Temple's bound with a proved gap for a 16-site piece of the square lattice in the Hubbard model

The sites, with one orbital each, lie on a square grid:

 1   2   3   4   5
         6       7   8   9
        10  11  12  13  14
                15  16

The 19 nearest-neighbour bonds are 1–2–3–4–5, 7–8–9, 10–11–12–13–14, 15–16, 3–6, 5–7, 6–10, 7–12, 8–13, 9–14, 12–15 and 13–16. The Hamiltonian is H = −t Σ hᵢⱼ + Σ εᵢnᵢ + U Σ nᵢ↑nᵢ↓, where hᵢⱼ = Σσ (c†ᵢσ cⱼσ + h.c.) hops along a bond. Here t = 1 and U = 2, so energies are in units of t. The site energy εᵢ is −3 on site 5, and 0 elsewhere.

With three electrons and total spin 1/2, this finite lattice model has 1,360 multiplets, with energies E₀ ≤ E₁ ≤ …. We bound E₀ from both sides, using only products of the Hamiltonian with vectors.

Bounds are rounded outwards: lower ones (including Temple's ρ) down, and upper ones (the mean energies) up. Differences and percentages come from the printed numbers.

Temple's inequality says that a state with mean energy m and variance σ² gives E₀ ≥ m − σ²/(ρ − m), provided that m < ρ ≤ E₁. It follows from ⟨(H − E₀)(H − ρ)⟩ ≥ 0. A Ritz value for E₁ is an upper bound, so it can't serve as ρ. But the repulsion is positive, so no level Eⱼ falls as U grows, and at U = 0 all are known. The one-electron levels are −3.6541, −2.6755, −1.9421, −1.5881, −1.2400, −0.8852, −0.5039, −0.2218, 0, 0.2709, 0.7794, 1.0484, 1.2400, 1.5979, 1.9973 and 2.7769. Listing their occupations from the lowest up, the free doublets begin:

level | occupations | energy
E₀ | 21 | −9.9837
E₁ | 201 | −9.2503
E₂ | 12 | −9.0051
E₃ | 2001 | −8.8963
E₄ | 20001 | −8.5482
E₅–E₆ | 111 | −8.2717

The free E₁ gives ρ = −9.251, but at U = 2 the best trial state has m = −9.053250, which is above it. So start from E₄ ≥ −8.549 and raise U in steps, with the start and the steps planned from the numerical low spectrum up to the final U. Eⱼ ≥ x means that at most j levels lie below x, so finding i of them in a window under x leaves at most j − i below the window, there and at all larger U. Residuals verify each value to 10⁻⁴ (0.02 s in all, without the planning).

U | known | eigenvalues found below that | conclusion
0.6 | E₄ ≥ −8.549 | −8.5643 | E₃ ≥ −8.565
1.55 | E₃ ≥ −8.565 | −8.5783 | E₂ ≥ −8.579
2 | E₂ ≥ −8.579 | −8.6072 | E₁ ≥ −8.608

So ρ = −8.608 is valid at U = 2, whereas such a chain from E₂ or E₃ is estimated to end near −9.02 or −8.96. The trial states are Lanczos vectors grown from the free ground doublet, which has Σ⟨nᵢ↑nᵢ↓⟩ = 0.0000007 + 5×0.0001 + 0.0058 + 0.6499 + 0.0000008 + 0.0130 + 0.0020 + 0.000002 + 0.0037 + 0.0021 + 0.0002 ≈ 0.6772, and so m ≈ −9.9837 + 2×0.6772. The tridiagonal matrix begins with −8.63, −4.99, −2.48, −3.67, −1.90 on its diagonal and 0.94, 2.47, 3.56, 2.87 beside it. Lehmann's bound is Temple's for the vector of the same Krylov space that makes it highest. Widths are shares of the 0.424 that m gains in all.

Lanczos steps | m ≥ E₀ | σ² | ρ − m | Temple | width | Lehmann | width
0 | −8.62947 | 0.875 | 0.02147 | −49.4 | 9616% | −49.4 | 9616%
1 | −8.855 | 0.337 | 0.247 | −10.22 | 322% | −9.92 | 251%
2 | −8.922 | 0.165 | 0.314 | −9.45 | 125% | −9.25 | 77%
3 | −8.978 | 0.154 | 0.370 | −9.40 | 100% | −9.14 | 38%
4 | −9.012 | 0.0864 | 0.404 | −9.23 | 51% | −9.089 | 18%
6 | −9.0425 | 0.0233 | 0.4345 | −9.097 | 13% | −9.061 | 4.4%
8 | −9.0493 | 0.00995 | 0.4413 | −9.072 | 5.4% | −9.0547 | 1.3%
10 | −9.0524 | 0.00295 | 0.4444 | −9.0591 | 1.6% | −9.0538 | 0.33%
12 | −9.05306 | 0.000577 | 0.44506 | −9.0544 | 0.32% | −9.05340 | 0.080%
15 | −9.053220 | 0.000071 | 0.445220 | −9.05338 | 0.038% | −9.053265 | 0.011%
20 | −9.053250 | 0.0000036 | 0.445250 | −9.053259 | 0.0021% | −9.053252 | 0.00047%

Taking E₀ ≈ −9.053250, after four steps the upper bound is off by 0.041 and Temple's by 0.18. The inequality allows the admixed states to sit at ρ, 0.445 above E₀, while their typical excitation energy σ²/(m − E₀) is 0.0864/0.041 ≈ 2.1. Temple's last bound is −9.053259, and Lehmann's best gives −9.053252 ≤ E₀ ≤ −9.053250. This doublet is nondegenerate, with the next at least 0.445250 higher.